Magnetization steps of spins 1 on a ring of 14 with second-neighbour bonds

All 14 sites have spin s = 1. H = Σ J Sᵢ·Sⱼ over 28 bonds:
J = 3 on 1–2, 1–14, 2–3, 3–4, 4–5, 5–6, 6–7, 7–8, 8–9, 9–10, 10–11, 11–12, 12–13, 13–14
J = 2 on 1–3, 1–13, 2–4, 2–14, 3–5, 4–6, 5–7, 6–8, 7–9, 8–10, 9–11, 10–12, 11–13, 12–14
Bound the lowest energy E(S) of each total spin. With M the total Sᶻ, which M are provably the ground state's in H − hM?

Bounds on E(S) are rounded outwards (lower ones down, upper ones up), and the largest ε is rounded up. Gaps, steps and percentages come from the printed numbers.

The polarized state has E(14) = 14×3 + 14×2 = 70. A magnon Σ uᵢS⁻ᵢ lowers this by ε if εuᵢ = Σⱼ J sⱼ(uᵢ − uⱼ). Here Σⱼ J sⱼ is 10 on every site, which leads to ε(ε − 12)(ε³ − 29ε² + 236ε − 377)²(ε³ − 35ε² + 392ε − 1379)² = 0. The largest ε is the top root of ε³ − 35ε² + 392ε − 1379, just under 14.9391 (2-fold). With each spin split into 2s spins 1/2, magnons are bosons whose hard cores and SᶻSᶻ repulsion (J > 0) only raise the energy, so E(14 − k) ≥ 70 − 14.9391k, and ε is the saturation field.

For S = 5, split H − 10M into solvable pieces and their symmetry images, whose minima add up to a lower bound. S(A) sums the spins on the sites A, and a ⊗ b → c gives the sizes of two spins and of their sum. M′ is a piece's own M:
  0.5 S₁·S₃ − 0.5M′ is least at 1 ⊗ 1 → 0: 0.5×(−2) − 0.5×0 = −1 [14 images]
  0.75 S(1,2,3)² − 3M′ is least at spin 1: 0.75×2 − 3×1 = −1.5 [14 images]
Bonds in several pieces get their full J: 2×1.5 = 3 on 1–2; 1.5 + 0.5 = 2 on 1–3 (and bonds equivalent by symmetry). The pieces' fields total 3×3 + 2×0.5 = 10 on every site. Subtract the squares' s(s+1) terms, 63. The sum is −14×1 − 14×1.5 − 63 = −98, so at M = S, E(S) ≥ −98 + 10S.

A moment bound minimizes ⟨H⟩ requiring only ⟨O†O⟩ ≥ 0 for spin polynomials O of a given degree (at degree 3, scalars and vectors on connected sites), and that S² acts as S(S+1) in the moments used. From degree 2 it also uses two facts about a sector's lowest state: ⟨[H, Sᵢ·Sⱼ×Sₖ]⟩ = 0, and ⟨[O, [H, O]]⟩ ≥ 0 for O = Σ c Sᵢ·Sⱼ. At S = 5 the sizes are 7 (<0.1 s), 194 (0.3 s) and 1042 (3 s) moments. Certified bounds on E(S), with the pieces retuned for each S:
S | multiplets | magnons ≥ | pieces ≥ | degree 1 ≥ | degree 2 ≥ | degree 3 ≥ | trial ≤
13 | 13 | 55.06 | 54.50 | 27.95 | 54.11 | 54.90 | 55.07
12 | 91 | 40.12 | 39.00 | 14.08 | 39.30 | 40.18 | 40.56
11 | 441 | 25.18 | 23.50 | 1.28 | 25.58 | 26.55 | 27.38
10 | 1638 | 10.24 | 8.00 | −10.46 | 12.94 | 13.98 | 14.96
9 | 4914 | −4.70 | −6.00 | −21.13 | 1.40 | 2.44 | 3.74
8 | 12,285 | −19.64 | −17.00 | −30.74 | −9.05 | −8.05 | −6.68
7 | 26,091 | −34.58 | −28.00 | −39.27 | −18.40 | −17.48 | −16.04
6 | 47,619 | −49.52 | −38.00 | −46.74 | −26.64 | −25.80 | −24.31
5 | 75,075 | −64.46 | −48.00 | −53.14 | −33.74 | −32.94 | −31.44
4 | 102,102 | −79.40 | −55.00 | −58.48 | −39.67 | −38.85 | −37.05
3 | 118,482 | −94.34 | −60.00 | −62.75 | −44.40 | −43.51 | −41.68
2 | 113,841 | −109.27 | −64.50 | −65.95 | −47.91 | −46.93 | −45.18
1 | 83,097 | −124.21 | −69.00 | −68.08 | −50.20 | −49.13 | −47.70
0 | 30,537 | −139.15 | −73.50 | −69.15 | −51.30 | −50.10 | −49.36

Relative to the spectrum's width, about 70 + 49.36 = 119.36, the worst gaps to the trial energies are 75% for magnons (at S = 0), 20% for pieces (at S = 0), 23% for degree 1 (at S = 13), 2.3% for degree 2 (at S = 2) and 1.5% for degree 3 (at S = 3).

M = S is lowest wherever its trial energy − hS is below the lower bound − hS′ of every other spin S′. That proves these steps below saturation:
  M = 0 between h = 0 and −49.13 + 49.36 = 0.23
  M = 12 between h = 40.56 − 26.55 = 14.01 and 55.06 − 40.56 = 14.5
  M = 13 between h = 55.07 − 40.18 = 14.89 and 70 − 55.07 = 14.93
The widest of these, at 6/7 of the full M, spans 3.3% of the saturation field. The table leaves M = 1, 2, 3, 4, 5, 6, 7, 8, 9, 10 and 11 undecided.